Pair creation of bosons on a graph of six sites and seven bonds

The a are boson annihilation operators. Enclose the lowest eigenvalue E₀ of
  (a) H = 10a₁†a₁ + 10a₂†a₂ + 10a₃†a₃ + 10a₄†a₄ + 10a₅†a₅ + 10a₆†a₆ + (3a₁a₂ + 3a₁a₃ + 3a₂a₄ + 3a₂a₅ + 3a₃a₄ + 3a₃a₅ + 3a₅a₆ + h.c.)
  (b) H = 8a₁†a₁ + 6a₂†a₂ + 6a₃†a₃ + 8a₄†a₄ + 8a₅†a₅ + 8a₆†a₆ + (a₁a₂ + a₁a₃ + a₂a₄ + a₂a₅ + a₃a₄ + a₃a₅ + 2a₅a₆ + h.c.)
  (c) H = 9a₁†a₁ + 9a₂†a₂ + 9a₃†a₃ + 9a₄†a₄ + 9a₅†a₅ + 9a₆†a₆ + (2a₁a₂ + 2a₁a₃ + 2a₂a₄ + 2a₂a₅ + 2a₃a₄ + 2a₃a₅ + 2a₅a₆ + h.c.)

Bounds are rounded outwards (lower ones down, upper ones up). Percentages come from the rounded numbers as printed.

(a) Write |A|² for A†A, and share each pair term between the squares of its two sites:
  |16a₁ + 3a₂† + 3a₃†|² = 18 + 256a₁†a₁ + 9a₂†a₂ + 9a₃†a₃ + (48a₁a₂ + 48a₁a₃ + 9a₃†a₂ + h.c.)
  |3a₁† + 16a₂ + 3a₄† + 3a₅†|² = 27 + 9a₁†a₁ + 256a₂†a₂ + 9a₄†a₄ + 9a₅†a₅ + (48a₁a₂ + 9a₄†a₁ + 9a₅†a₁ + 48a₂a₄ + 48a₂a₅ + 9a₅†a₄ + h.c.)
  |3a₁† + 16a₃ + 3a₄† + 3a₅†|² = 27 + 9a₁†a₁ + 256a₃†a₃ + 9a₄†a₄ + 9a₅†a₅ + (48a₁a₃ + 9a₄†a₁ + 9a₅†a₁ + 48a₃a₄ + 48a₃a₅ + 9a₅†a₄ + h.c.)
  |3a₂† + 3a₃† + 16a₄|² = 18 + 9a₂†a₂ + 9a₃†a₃ + 256a₄†a₄ + (9a₃†a₂ + 48a₂a₄ + 48a₃a₄ + h.c.)
  |3a₂† + 3a₃† + 16a₅ + 3a₆†|² = 27 + 9a₂†a₂ + 9a₃†a₃ + 256a₅†a₅ + 9a₆†a₆ + (9a₃†a₂ + 48a₂a₅ + 9a₆†a₂ + 48a₃a₅ + 9a₆†a₃ + 48a₅a₆ + h.c.)
  |a₅† + 6a₆|² = 1 + a₅†a₅ + 36a₆†a₆ + (6a₅a₆ + h.c.)
Subtracting these from H with weights 1/32, 1/32, 1/32, 1/32, 1/32, 1/4 leaves R, where
  32R = −125 + 46a₁†a₁ + 37a₂†a₂ + 37a₃†a₃ + 46a₄†a₄ + 38a₅†a₅ + 23a₆†a₆ − (18a₄†a₁ + 18a₅†a₁ + 27a₃†a₂ + 9a₆†a₂ + 9a₆†a₃ + 18a₅†a₄ + h.c.).
Its quadratic part is diagonally dominant, hence nonnegative, so E₀ ≥ −125/32 ≥ −3.9063.

For an upper bound, take (15 − 2a₁†a₂† − 2a₁†a₃† − 2a₂†a₄† − 2a₂†a₅† − 2a₃†a₄† − 2a₃†a₅† − 2a₅†a₆†)|0⟩. With amplitudes v₀ and vᵢⱼ, pair couplings g and frequencies ω, the energy is 2v₀Σ gᵢⱼvᵢⱼ + Σ (ωᵢ + ωⱼ)vᵢⱼ² over the squared norm. So ⟨H⟩ = [30·(−42) + 20·4 + 20·4 + 20·4 + 20·4 + 20·4 + 20·4 + 20·4]/253 = −700/253 ≤ −2.7667.

Hence −3.9063 ≤ E₀ ≤ −2.7667, a gap of 41% of the trial energy's depth below the vacuum (at 0). Numerically (uncertified) E₀ ≈ −3.7559, so the upper bound has 87% of the slack.

(b) Take
  |14a₁ + a₂† + a₃†|² = 2 + 196a₁†a₁ + a₂†a₂ + a₃†a₃ + (14a₁a₂ + 14a₁a₃ + a₃†a₂ + h.c.)
  |a₁† + 10a₂ + a₄† + a₅†|² = 3 + a₁†a₁ + 100a₂†a₂ + a₄†a₄ + a₅†a₅ + (10a₁a₂ + a₄†a₁ + a₅†a₁ + 10a₂a₄ + 10a₂a₅ + a₅†a₄ + h.c.)
  |a₁† + 10a₃ + a₄† + a₅†|² = 3 + a₁†a₁ + 100a₃†a₃ + a₄†a₄ + a₅†a₅ + (10a₁a₃ + a₄†a₁ + a₅†a₁ + 10a₃a₄ + 10a₃a₅ + a₅†a₄ + h.c.)
  |a₂† + a₃† + 14a₄|² = 2 + a₂†a₂ + a₃†a₃ + 196a₄†a₄ + (a₃†a₂ + 14a₂a₄ + 14a₃a₄ + h.c.)
  |a₂† + a₃† + 14a₅ + 2a₆†|² = 6 + a₂†a₂ + a₃†a₃ + 196a₅†a₅ + 4a₆†a₆ + (a₃†a₂ + 14a₂a₅ + 2a₆†a₂ + 14a₃a₅ + 2a₆†a₃ + 28a₅a₆ + h.c.)
  |a₅† + 7a₆|² = 1 + a₅†a₅ + 49a₆†a₆ + (7a₅a₆ + h.c.)
Subtracting these from H with weights 1/28, 1/20, 1/20, 1/28, 1/28, 1/7 leaves R, where
  140R = −112 + 126a₁†a₁ + 125a₂†a₂ + 125a₃†a₃ + 126a₄†a₄ + 106a₅†a₅ + 120a₆†a₆ − (14a₄†a₁ + 14a₅†a₁ + 15a₃†a₂ + 10a₆†a₂ + 10a₆†a₃ + 14a₅†a₄ + h.c.).
Its quadratic part is diagonally dominant, hence nonnegative, so E₀ ≥ −4/5 = −0.8.

For an upper bound, take (15 − a₁†a₂† − a₁†a₃† − a₂†a₄† − a₂†a₅† − a₃†a₄† − a₃†a₅† − 2a₅†a₆†)|0⟩. So ⟨H⟩ = [30·(−10) + 14 + 14 + 14 + 14 + 14 + 14 + 16·4]/235 = −152/235 ≤ −0.6468.

Hence −0.8 ≤ E₀ ≤ −0.6468, a gap of 24% of the trial energy's depth below the vacuum (at 0). Numerically E₀ ≈ −0.7021, so the lower bound has 64% of the slack.

(c) Take
  |8a₁ + a₂† + a₃†|² = 2 + 64a₁†a₁ + a₂†a₂ + a₃†a₃ + (8a₁a₂ + 8a₁a₃ + a₃†a₂ + h.c.)
  |a₁† + 8a₂ + a₄† + a₅†|² = 3 + a₁†a₁ + 64a₂†a₂ + a₄†a₄ + a₅†a₅ + (8a₁a₂ + a₄†a₁ + a₅†a₁ + 8a₂a₄ + 8a₂a₅ + a₅†a₄ + h.c.)
  |a₁† + 8a₃ + a₄† + a₅†|² = 3 + a₁†a₁ + 64a₃†a₃ + a₄†a₄ + a₅†a₅ + (8a₁a₃ + a₄†a₁ + a₅†a₁ + 8a₃a₄ + 8a₃a₅ + a₅†a₄ + h.c.)
  |a₂† + a₃† + 8a₄|² = 2 + a₂†a₂ + a₃†a₃ + 64a₄†a₄ + (a₃†a₂ + 8a₂a₄ + 8a₃a₄ + h.c.)
  |a₂† + a₃† + 8a₅ + a₆†|² = 3 + a₂†a₂ + a₃†a₃ + 64a₅†a₅ + a₆†a₆ + (a₃†a₂ + 8a₂a₅ + a₆†a₂ + 8a₃a₅ + a₆†a₃ + 8a₅a₆ + h.c.)
  |a₅† + 8a₆|² = 1 + a₅†a₅ + 64a₆†a₆ + (8a₅a₆ + h.c.)
Subtracting these from H with weights 1/8, 1/8, 1/8, 1/8, 1/8, 1/8 leaves R, where
  8R = −14 + 6a₁†a₁ + 5a₂†a₂ + 5a₃†a₃ + 6a₄†a₄ + 5a₅†a₅ + 7a₆†a₆ − (2a₄†a₁ + 2a₅†a₁ + 3a₃†a₂ + a₆†a₂ + a₆†a₃ + 2a₅†a₄ + h.c.).
Its quadratic part is diagonally dominant, hence nonnegative, so E₀ ≥ −7/4 = −1.75.

For an upper bound, take (10 − a₁†a₂† − a₁†a₃† − a₂†a₄† − a₂†a₅† − a₃†a₄† − a₃†a₅† − a₅†a₆†)|0⟩. So ⟨H⟩ = [20·(−14) + 18 + 18 + 18 + 18 + 18 + 18 + 18]/107 = −154/107 ≤ −1.4392.

Hence −1.75 ≤ E₀ ≤ −1.4392, a gap of 22% of the trial energy's depth below the vacuum (at 0). Numerically E₀ ≈ −1.6900, so the upper bound has 81% of the slack.